Bose–Bose mixture on the chain of fused hexagons at filling 1/4 + 1/4

Each site of the infinite chain of fused hexagons (two legs ABAB…, with rungs between the A sites) holds any number of bosons a and b, with n = n_a + n_b. An A site (1/2 of all) has 2 leg bonds and 1 rung bond, and a B site has 2 leg bonds.
H = −Σ_leg K_ij − Σ_rung K_ij + Σ u_i, with K_ij = a_i†a_j + b_i†b_j + h.c. and u = 3n_a(n_a − 1) + 3n_b(n_b − 1) + 12n_a n_b.
Bound e, the lowest energy per site at mean density ⟨n_a⟩ = 1/4 and ⟨n_b⟩ = 1/4.

Bounds and percentage ranges are rounded outwards (lower ends down, upper ends up). Gaps and other percentages come from the printed numbers.

Anderson's bound writes H as a sum of overlapping cluster Hamiltonians h, each at least its lowest level. A chemical potential handles the density: replacing u by v = u + n shifts e by 0.5. Each h conserves N = Σ n, so small N can be diagonalized (levels at or near the minimum are rounded down, to certified floors). For the tail of large N, h is bounded by a sum of one-site floors, since ±K_ij ≤ n_i + n_j, and minimizing over the composition gives u ≥ 3n² − 3n.
A leg bond, from A to B, has h = −K₁₂ + (1/3)v₁ + ½v₂. On |0, ab⟩, |b, a⟩, |a, b⟩, |ab, 0⟩ it is [7, −1, −1, 0; −1, 5/6, 0, −1; −1, 0, 5/6, −1; 0, −1, −1, 14/3]. For N = 0…2 the lowest levels, with their (N_a, N_b), are 0, −0.5868 (1, 0), −0.304 (2, 0). For whole n the floor is n² − (5/3)n ≥ 2n − 10/3 on A and 1.5n² − 2n ≥ 2n − 2.5 on B, so h ≥ 2N − 35/6, which is at least 0.1666 from N = 3 on.
A rung bond has h = −K₁₂ + (1/3)(v₁ + v₂). On |a, b⟩, |ab, 0⟩ (symmetrized) it is [2/3, −2; −2, 14/3]. For N = 0…2 the lowest levels, with their (N_a, N_b), are 0, −0.6667 (1, 0), −0.569 (2, 0). For whole n the floor is n² − (5/3)n ≥ n − 5/3 on each end, so h ≥ N − 10/3, which is at least −0.3334 from N = 3 on.
So e ≥ −0.5 − 0.5868 + 1/4 × (−0.6667) ≥ −1.254.

For the star of bonds around an A site, let h be 0.9u + 1.06n at the centre, plus the mean of u + 1.4n − 2K over its 2 leg neighbours, plus 0.1u + 0.34n − 0.5K for its rung neighbour. For N = 0…6 the lowest levels, with their (N_a, N_b), are 0, −0.66 (1, 0), −0.7113 (2, 0), −0.449 (3, 0), 0.185 (4, 0), 1.185 (5, 0), 2.602 (6, 0). For whole n the floor is 2.7n² − 4.14n ≥ 2n − 3.44 on the centre, 1.5n² − 1.8n ≥ 2n − 2.3 on each of 2 tips and 0.3n² − 0.46n ≥ 2n − 5.04 on one tip, so h ≥ 2N − 13.08, which is at least 0.92 from N = 7 on. The stars add up to H with u replaced by u + 1.4n, so e ≥ −0.7 + 1/2 × (−0.7113) ≥ −1.056.

Trial states bound e from above. The best Gutzwiller product of one-site states that was found without phase separation has probabilities P(0), P(1), … ≈ 0.490, 0.481, 0.029, <0.001, … with |⟨a⟩| = 0.46 and |⟨b⟩| = 0.46 on A, and 0.555, 0.431, 0.014, <0.001, … with |⟨a⟩| = 0.42 and |⟨b⟩| = 0.42 on B. From its unrounded amplitudes, on-site energy 0.169 and hopping −0.993 give e ≤ −0.824. Products of clusters of 2 sites, holding 1/2 of the leg bonds, give −0.852. Matrix-product states of bond dimension 2, 4, 8 and 12 give −0.878, −0.907, −0.947 and −0.951. Separating the species, each at density 1/2, in a matrix-product state, gives 1/2 × (−0.958) + 1/2 × (−0.958), or e ≤ −0.958.

In the table, a cluster's bonds first have equal weights within a class, each with its share of its ends. Then each u, n_a, n_b and bond gets its own weight. The chemical potential is optimized for every entry. Sectors up to the listed N (lower for a row's smaller clusters) are certified one by one, on symmetric states, which hold the lowest level by Perron–Frobenius. A double star is a bond and every bond that touches it. Gaps from the reweighted bounds to −0.958 are relative to T = 1.11, the size of the hopping energy in the phase-separated state.
clusters | sites | N ≤ | states in the largest sector | e ≥ (equal) | e ≥ (reweighted) | gap | seconds
bonds | 2, 2 | 18 | 100 | −1.252 | −1.251 | 26% | 2
pairs of adjacent bonds of one class + rung bonds | 3, 3, 2 | 5 | 32 | −1.110 | −1.094 | 12% | 0.3
stars | 4, 3 | 6 | 218 | −1.061 | −1.056 | 8.8% | 0.5
double stars | 5, 6 | 9 | 4924 | −1.020 | −1.012 | 4.9% | 9
hexagons | 6 | 9 | 8008 | −1.022 | −1.022 | 5.8% | 3

Once averaged over the lattice's symmetries, a state has the same ⟨n⟩, ⟨u⟩ and ⟨K⟩ throughout each class, and reweighting exploits that. The optimum of the equally weighted double stars has these uncertified averages:
part | averages | its best share of the class's u or K
α: 1 B site of degree 2 | ⟨n⟩ = 0.42, ⟨u⟩ = 0.07 | 0.41
β: 1 A site of degree 3 | ⟨n⟩ = 0.54, ⟨u⟩ = 0.17 | 0.33
γ: 1 B site of degree 1 | ⟨n⟩ = 0.41, ⟨u⟩ = 0.06 | 0.15
δ: 1 A site of degree 1 | ⟨n⟩ = 0.54, ⟨u⟩ = 0.17 | 0.05
ε: 1 A site of degree 1 | ⟨n⟩ = 0.54, ⟨u⟩ = 0.10 | 0.06
1 leg bond α–β | ⟨K⟩ = 0.81 | 0.26
1 leg bond β–γ | ⟨K⟩ = 0.87 | 0.15
1 rung bond β–δ | ⟨K⟩ = 0.98 | 0.35
1 leg bond α–ε | ⟨K⟩ = 0.90 | 0.13
ζ: 2 A sites of degree 3 | ⟨n⟩ = 0.57, ⟨u⟩ = 0.21 | 0.56
η: 4 B sites of degree 1 | ⟨n⟩ = 0.47, ⟨u⟩ = 0.08 | 0.44
4 leg bonds ζ–η | ⟨K⟩ = 0.94 | 0.46
1 rung bond ζ–ζ | ⟨K⟩ = 0.93 | 0.65
After reweighting, ⟨u⟩ = 0.08 on B sites, ⟨u⟩ = 0.19 on A sites, ⟨K⟩ = 0.90 on leg bonds and ⟨K⟩ = 0.95 on rung bonds. Leaving the weights of n, of u or of the bonds unoptimized gives −1.013, −1.015 or −1.018. With all weights free, also making equivalent sites agree on every P(n) up to n = 4 adds nothing visible. Thus −1.012 ≤ e ≤ −0.958, and the Gutzwiller bound is too high by 12% to 17% of T.

With the hopping scaled by s, using reweighted stars:
s | e ≥ | Gutzwiller e ≤
1/4 | −0.230 | −0.169
1/2 | −0.489 | −0.364
3/4 | −0.767 | −0.584
5/4 | −1.353 | −1.080
3/2 | −1.656 | −1.347
2 | −2.270 | −1.904
As e is concave in s, the true hopping energy at s = 1 is at least (−2.27 + 0.958)/1 = −1.312 and at most (−0.958 + 0.23)/0.75 < −0.970.